Bottom of the lowest band, from local energies, in a one-dimensional lattice without a centre of inversion

A particle in the infinite continuum has H = −∇² + V, where

V = −C₁ + 0.8 C₂ − 0.6 C₃ + 0.4 C₄
C₁ = cos x
C₂ = cos 2x
C₃ = cos 3x
C₄ = sin 3x

Here x is the position times the lattice's wave number b, and energies are in units of ħ²b²/2m. Bound the least energy E₀, which is measured from V's mean.

Bounds are rounded outwards (lower ones down, upper ones up). Percentages come from the printed numbers.

Term by term V ≥ −(1×1 + 0.8×1 + 0.6×1 + 0.4×1) = −2.8, and subdividing the cell proves V ≥ v = −1.25. To improve on E₀ ≥ −1.25, write H = (∇ + ∇S)†·(∇ + ∇S) + ε, with S real and periodic. Here ε = V + ∇²S − |∇S|² is the local energy of exp(−S). The first term is nonnegative and annihilates exp(−S), so min ε ≤ E₀ ≤ max ε (Barta).

Build S from C₁, C₂, C₃ and C₄. Each symmetrized wave C below has −∇²C = tC, so its coefficient in ∇Cᵢ·∇Cⱼ is that in CᵢCⱼ times (tᵢ + tⱼ − t)/2.

wave | t | size at most
C₁ | 1 | 1
C₂ | 4 | 1
C₃ | 9 | 1
C₄ | 9 | 1
C₅ = sin x | 1 | 1
C₆ = sin 2x | 4 | 1
C₇ = cos 4x | 16 | 1
C₈ = sin 4x | 16 | 1
C₉ = cos 5x | 25 | 1
C₁₀ = sin 5x | 25 | 1
C₁₁ = cos 6x | 36 | 1
C₁₂ = sin 6x | 36 | 1

C₁² = 1/2 + (1/2) C₂, so |∇C₁|² = 1/2 − (1/2) C₂
C₁C₂ = (1/2) C₁ + (1/2) C₃, so ∇C₁·∇C₂ = C₁ − C₃
C₁C₃ = (1/2) C₂ + (1/2) C₇, so ∇C₁·∇C₃ = (3/2) C₂ − (3/2) C₇
C₁C₄ = (1/2) C₆ + (1/2) C₈, so ∇C₁·∇C₄ = (3/2) C₆ − (3/2) C₈
C₂² = 1/2 + (1/2) C₇, so |∇C₂|² = 2 − 2 C₇
C₂C₃ = (1/2) C₁ + (1/2) C₉, so ∇C₂·∇C₃ = 3 C₁ − 3 C₉
C₂C₄ = (1/2) C₅ + (1/2) C₁₀, so ∇C₂·∇C₄ = 3 C₅ − 3 C₁₀
C₃² = 1/2 + (1/2) C₁₁, so |∇C₃|² = 9/2 − (9/2) C₁₁
C₃C₄ = (1/2) C₁₂, so ∇C₃·∇C₄ = −(9/2) C₁₂
C₄² = 1/2 − (1/2) C₁₁, so |∇C₄|² = 9/2 + (9/2) C₁₁

For S = s₁C₁ + s₂C₂ + s₃C₃ + s₄C₄, ε has mean −0.5 s₁² − 2 s₂² − 4.5 s₃² − 4.5 s₄², and its terms include C₁ times −1 − s₁ − 2 s₁s₂ − 6 s₂s₃, C₂ times 0.8 − 4 s₂ + 0.5 s₁² − 3 s₁s₃, C₃ times −0.6 − 9 s₃ + 2 s₁s₂ and C₄ times 0.4 − 9 s₄.

The coefficients −1, 0.2, −1/15 and 2/45 would make ∇²S cancel V. Tuned for a term-by-term estimate, S = −0.6 C₁ + 0.2 C₂ − 0.093 C₃ + 0.044 C₄ gives
ε = −0.3076325 − 0.0484 C₁ + 0.0126 C₂ − 0.003 C₃ + 0.004 C₄ − 0.0528 C₅ + 0.0792 C₆ + 0.2474 C₇ − 0.0792 C₈ − 0.1116 C₉ + 0.0528 C₁₀ + 0.0302085 C₁₁ − 0.036828 C₁₂.
The waves add up to at most 0.7581 in size, so E₀ ≥ −1.066.

Tuned for the true minimum, S = −0.4 C₁ + 0.13 C₂ − 0.057 C₃ + 0.043 C₄ gives
ε = −0.136741 − 0.45154 C₁ + 0.2916 C₂ − 0.191 C₃ + 0.013 C₄ − 0.03354 C₅ + 0.0516 C₆ + 0.1022 C₇ − 0.0516 C₈ − 0.04446 C₉ + 0.03354 C₁₀ + 0.0063 C₁₁ − 0.022059 C₁₂.
At x = 0, ε ≈ −0.424, and subdivision proves −0.429 ≤ ε ≤ 0.97 everywhere.

Since min ε is concave in S, it can be maximized numerically, and then proved by subdivision. The listed waves join S in order of their terms' sizes in the last ε above. The shortfall is measured from the upper end of −0.323533 ≤ E₀ ≤ −0.323532, which Ritz's method and a Schur complement give in 53 fully symmetric functions (the ground state is positive, so it has that symmetry).

waves in S | rounded coefficients of C₁, C₂, C₃, C₄ | E₀ ≥ | relative shortfall | time
C₁, C₂, C₃ and C₄ | −0.40, 0.13, −0.057, 0.043 | −0.428 | 32% | 16 ms
+ C₆, C₇ | −0.50, 0.16, −0.070, 0.038 | −0.386 | 19% | 18 ms
+ C₅, C₈, C₉ | −0.58, 0.18, −0.076, 0.036 | −0.348 | 7.6% | 30 ms
+ C₁₀, C₁₁, C₁₂ | −0.60, 0.19, −0.081, 0.037 | −0.3322 | 2.7% | 43 ms
+ 12 more from the previous row's ε | −0.63, 0.20, −0.089, 0.038 | −0.32367 | 0.043% | 0.1 s

Add one wave to C₁, C₂, C₃ and C₄ and optimize again, for six of the eight others. C₅ with a rounded coefficient of 0.043 gives E₀ ≥ −0.417 (removing 11% of the shortfall), C₆ with 0.023 gives −0.391 (35%), C₇ with 0.0062 gives −0.406 (21%), C₈ with −0.0027 gives −0.404 (23%) and C₁₀ with −0.0011 gives −0.417 (11%). C₉ removes little or nothing.

Second-order perturbation theory gives −1²×(1/2)/1 − 0.8²×(1/2)/4 − 0.6²×(1/2)/9 − 0.4²×(1/2)/9 ≈ −0.6089, which is provably too low, by about 88% of |E₀|.